The transverse-field Ising model on an 11-site fragment of the simple cubic lattice, at Γ = 0.5

With Pauli matrices on 11 sites, H = C − Γ Σ Xᵢ and C = Σ J ZᵢZⱼ over 14 bonds:
J = 2 on 3–6, 5–6, 6–7, 6–9
J = −1 on 1–6, 2–3, 2–5, 3–4, 4–7, 5–8, 6–11, 7–10, 8–9, 9–10
Bound the lowest energy E₀.

Bounds are rounded outwards (lower ones down, upper ones up), and the values g(b) are rounded down before they are summed. Errors come from the printed bounds.

C is least, −18, in 2 configurations, such as {2,3,4,5,7,8,9,10} down. So −18 − 11×0.5 = −23.5 ≤ E₀ ≤ −18. Give each site half of its bonds' energy, of size at most ½Σ|J|. Xᵢ anticommutes with that, so E₀ ≥ −2×√(0.5² + 0.5²) − 4×√(0.5² + 1²) − 4×√(0.5² + 2²) − √(0.5² + 5²) ≥ −19.158.

No off-diagonal element is positive, so E₀ ≥ min Hψ/ψ over configurations, for any ψ > 0 (Barta). Take ψ = r^(C/2) with r = 0.7. If flipping site i raises C by 2bᵢ, then Hψ/ψ = Σ g(bᵢ) with g(b) = −b/2 − 0.5×0.7ᵇ, which is at least −5.015 at b = 10, −4.029 at 8, −3.059 at 6, −2.121 at 4, −1.245 at 2, −0.85 at 1, −0.5 at 0, −0.215 at −1, −0.021 at −2, −0.083 at −4, −1.25 at −6, −4.674 at −8, −12.701 at −10. The worst configuration at 8 of the 19 values of C:
C | configurations | down spins of the worst | Hψ/ψ
−18 | 2 | {2,3,4,5,7,8,9,10} | g(10) + 4g(4) + 4g(2) + 2g(1) ≥ −20.179
−16 | 4 | {1,6} | g(8) + 4g(4) + 4g(2) + g(1) + g(−1) ≥ −18.558
−14 | 10 | {2,3,4,5,7,8,9} | g(10) + 2g(4) + 5g(2) + 2g(1) + g(−2) ≥ −17.203
−6 | 148 | {2,3,4,7,8,9} | g(6) + g(4) + 3g(2) + 2g(1) + 2g(0) + g(−2) + g(−4) ≥ −11.719
0 | 392 | {1} | 4g(2) + g(1) + 4g(0) + g(−1) + g(−8) ≥ −12.719
2 | 300 | {2…10} | 4g(2) + 4g(0) + 2g(−1) + g(−10) ≥ −20.111
6 | 148 | {2…9} | 3g(2) + 2g(0) + 2g(−1) + 3g(−2) + g(−10) ≥ −17.929
18 | 2 | {3,5,6,7,9} | 2g(−1) + 4g(−2) + 4g(−4) + g(−10) ≥ −13.547
The other 11 values of C give at least −16.288, so Barta's bound is E₀ ≥ −20.179.

The eigenvector certifies −18.62257 ≤ E₀ ≤ −18.62256. It has mean X ≈ 0.22, and weight ≈ 0.83 on the 2 minima of C. Optimized Barta and Rayleigh bounds, with sizes counted after symmetry, and errors from that upper end relative to the 0.62256 that it gains below −18:
  log ψ ∝ C (1 parameter): −20.173 (249%) and −18.486 (22%)
  a weight per bond (3 parameters): −19.109 (78%) and −18.535 (14%)
  + ZᵢZⱼ at distance 2 (9 parameters): −18.667 (7.1%) and −18.609 (2.2%)
  + all ZᵢZⱼ (12 parameters): −18.650 (4.4%) and −18.609 (2.2%)
  + any function of each bᵢ (20 parameters, 0.1 s): −18.6274 (0.78%) and −18.6203 (0.36%)
Minimizing ⟨H⟩ subject only to ⟨O†O⟩ ≥ 0 needs no enumeration. It gives −18.678 (8.9%; 40 moments) with O spanned by 1 and single Paulis, −18.678 (8.9%; 64 moments) with bond ZZ too and −18.62331 (0.12%; 272 moments, 0.2 s) with all bond strings.

The two simple lower bounds at other fields, each retuned:
Γ | anticommutation ≥ | r | Barta ≥ | E₀ ≤
0.25 | −18.31 | 0.65 | −18.93 | −18.15
1 | −21.94 | 0.757 | −23.19 | −20.36
3 | −38.99 | 0.864 | −39.53 | −35.56
10 | −112.20 | 0.9519 | −112.25 | −110.65